Two qubits with XX coupling, and two modes with longitudinal and anisotropic coupling

With Pauli matrices X, Y, Z and untruncated oscillators a and b, in units of a's quantum,
H = 0.25Z₁ + 0.5Z₂ − 0.25X₁X₂ + a†a + b†b + 0.6(Z₁ + Z₂)(a + a†) + [(0.3X₁ + 0.15iY₁ + 0.15X₂ + 0.075iY₂)b† + h.c.].
Bound the ground energy E from below, by sums of squares and by constraints on the ground state's moments.

Bounds are rounded outwards (lower ones down, upper ones up). Gaps and percentages come from the printed numbers, unless stated otherwise.

H is real and commutes with Z₁Z₂(−1)^(b†b). A Ritz state with up to 16 quanta gives E ≤ −2.26529366, which is S ≈ 1.47 below the uncoupled level at −0.791. Dropping the squares A†A with A = 0.6(Z₁ + Z₂) + a and A†A with A = 0.3X₁ + 0.15iY₁ + 0.15X₂ + 0.075iY₂ + b leaves −0.860625 + 0.34Z₁ + 0.5225Z₂ − 0.34X₁X₂ − 0.0225Y₁Y₂ − 0.72Z₁Z₂, so E ≥ −2.4998, a gap of 0.16 S.

Any other squares A†A may be dropped too, if what remains acts on the qubits alone. Letting A combine a, a†, b, b† and qubit operators of the same symmetry gives −2.2992, closing 86% of that gap. Further terms in A, the best pair first, with the runners-up in brackets:
X₁b and X₁b†: −2.2789, 94% closed (in their place, the pair with X₁a would reach about −2.2789 and that with X₁Z₂b −2.2797).
Z₁a and Z₁a†: −2.2680, 99% closed (in their place, the pair with Z₁Z₂a would reach about −2.2723 and that with iZ₁Y₂b −2.2747).
Y₁Y₂a and Y₁Y₂a†: −2.2670, 99% closed (in their place, the pair with X₁X₂a would reach about −2.2670 and that with iX₁Y₂a −2.2670).
iY₁b and iY₁b†: −2.26583, 99.8% closed (in their place, the pair with iY₁Z₂b would reach about −2.26647 and that with iY₁X₂a −2.26648).

Pruned and rounded, such a certificate is H = R + Σ Qᵢⱼvᵢ†vⱼ, with Q positive semidefinite and given by its lower triangle:
v = (1, Z₁, Z₂, X₁X₂, iX₁Y₂, a, a†, X₁b, X₁b†),
Q = [0.198; 0.229, 0.68; −0.046, 0.285, 0.383; 0.147, 0.193, −0.035, 0.179; −0.154, −0.266, −0.006, −0.192, 0.219; −0.014, 0.553, 0.603, −0.031, −0.041, 0.985; 0.014, 0.047, −0.003, 0.031, −0.041, 0, 0.015; 0.223, 0.015, −0.028, 0.075, −0.017, −0.018, −0.072, 0.951; 0.077, 0.165, 0.028, 0.075, −0.092, 0.072, 0.018, 0, 0.049].
Expanding reproduces H's terms with oscillators, for example:
Z₁a: 0.553 + 0.047 = 0.6
Z₂a: 0.603 − 0.003 = 0.6
X₁b: 0.223 + 0.077 = 0.3
iY₁b: 0.015 − 0.165 = −0.15
X₂b: 0.075 + 0.075 = 0.15
iY₂b: 0.017 − 0.092 = −0.075
a†a: 0.985 + 0.015 = 1
b†b: 0.951 + 0.049 = 1
a: −0.014 + 0.014 = 0
X₁X₂a: −0.031 + 0.031 = 0
What remains is R = −1.723 − 0.208(Z₁ − Z₂) − 0.532(X₁X₂ + Y₁Y₂) − 0.57Z₁Z₂, whose lowest eigenvalue gives E ≥ −2.296. This short version closes 87% of the first gap.

Allowing every A that is linear in the oscillators is the same as minimizing ⟨H⟩ over moments of degree 2 with all ⟨A†A⟩ ≥ 0, and gives −2.265373. An eigenstate also has ⟨[H, O]⟩ = 0, which that optimum violates. Of the most violated cases, these four gain most, with shares from unrounded bounds:
[H, Y₁Y₂a] = −0.6i(X₁Y₂ + Y₁X₂) − 0.5iX₁Y₂a − iY₁X₂a − Y₁Y₂a − 1.2i(X₁Y₂a² + X₁Y₂a†a + Y₁X₂a² + Y₁X₂a†a) + 0.3i(Y₁Z₂ab + Y₁Z₂b†a) + 0.6i(Z₁Y₂ab + Z₁Y₂b†a) has the mean 0.0045. Imposed alone, it closes 2.3% of what is left.
[H, X₁X₂a] = 0.6i(X₁Y₂ + Y₁X₂) − X₁X₂a + iX₁Y₂a + 0.5iY₁X₂a + 1.2i(X₁Y₂a² + X₁Y₂a†a + Y₁X₂a² + Y₁X₂a†a) − 0.15(X₁Z₂ab − X₁Z₂b†a) − 0.3(Z₁X₂ab − Z₁X₂b†a) has the mean −0.0039. Imposed alone, it closes 1.7% of what is left.
[H, Z₁Z₂a] = −0.6(Z₁ + Z₂) − Z₁Z₂a + 0.3(X₁Z₂ab − X₁Z₂b†a) − 0.6i(Y₁Z₂ab + Y₁Z₂b†a) + 0.15(Z₁X₂ab − Z₁X₂b†a) − 0.3i(Z₁Y₂ab + Z₁Y₂b†a) has the mean −0.0011. Imposed alone, it closes 1.2% of what is left.
[H, Z₁a] = −0.6 − 0.6Z₁Z₂ − Z₁a + 0.5iY₁X₂a + 0.3(X₁ab − X₁b†a) − 0.6i(Y₁ab + Y₁b†a) has the mean 8.7e-4. Imposed alone, it closes under 1% of what is left.
A ground state has ⟨O†[H, O]⟩ ≥ 0 as well, since O cannot lower its energy. The cases that limit the fourth moments are
O = a²: ⟨1.2(Z₁a†²a + Z₂a†²a) + 2a†²a²⟩ ≤ 0.
O = ab: ⟨0.3X₁a†b†a + 0.15iY₁a†b†a + 0.15X₂a†b†a + 0.075iY₂a†b†a + 0.6(Z₁a†b†b + Z₂a†b†b) + 2a†b†ab⟩ ≤ 0.
O = b²: ⟨0.6X₁b†²b + 0.3iY₁b†²b + 0.3X₂b†²b + 0.15iY₂b†²b + 2b†²b²⟩ ≤ 0.

In the table O runs over the products whose commutator fits the degree, and ⟨Oᵢ†[H, Oⱼ]⟩ is a positive matrix.
constraints | moments | lower bound | gap/S | time
degree 2: squares | 65 | −2.265373 | 5.4e-5 | 20 ms
and [H, O] | 65 | −2.265353 | 4.0e-5 | 20 ms
and O†[H, O] | 65 | −2.265352 | 4.0e-5 | 40 ms
degree 4: squares alone | 291 | −2.265373 | 5.4e-5 | 0.3 s
and O†[H, O] for O = a², ab, b² | 291 | −2.2653020 | 5.7e-6 | 0.3 s
and [H, O] | 291 | −2.2652980 | 3.0e-6 | 0.3 s
and O†[H, O] | 291 | −2.26529367* | 6.8e-9 | 1 s
*Proved, but the solver was too inaccurate to tell whether these constraints give more.
Squares of degree 4 alone gain nothing, as their quartic terms cannot cancel. The solver's residuals are bounded with the ground state's ‖aᵏψ‖ ≤ 1.2ᵏ and ‖bᵏψ‖ ≤ 0.675ᵏ, which follow from taking those powers for O. Maximizing ⟨H⟩ under the last row's constraints gives E ≤ −2.2652924 with no trial state.

With ⟨H⟩ held below the Ritz bound, the sixth row encloses these moments of the equal mixture of ground states:
moment | first row's optimum (uncertified) | proved
⟨Z₁⟩ | −0.967 | [−0.9675, −0.9674]
⟨Z₂⟩ | −0.988 | [−0.9884, −0.9883]
⟨X₁X₂⟩ | 0.097 | [0.0974, 0.0975]
⟨Z₁a⟩ | −1.145 | [−1.1447, −1.1446]
⟨Z₂a⟩ | −1.164 | [−1.1638, −1.1637]
⟨X₁b⟩ | −0.120 | [−0.1200, −0.1199]
⟨iY₁b⟩ | 0.109 | [0.1086, 0.1087]
⟨X₂b⟩ | −0.066 | [−0.0660, −0.0659]
⟨iY₂b⟩ | 0.052 | [0.0522, 0.0523]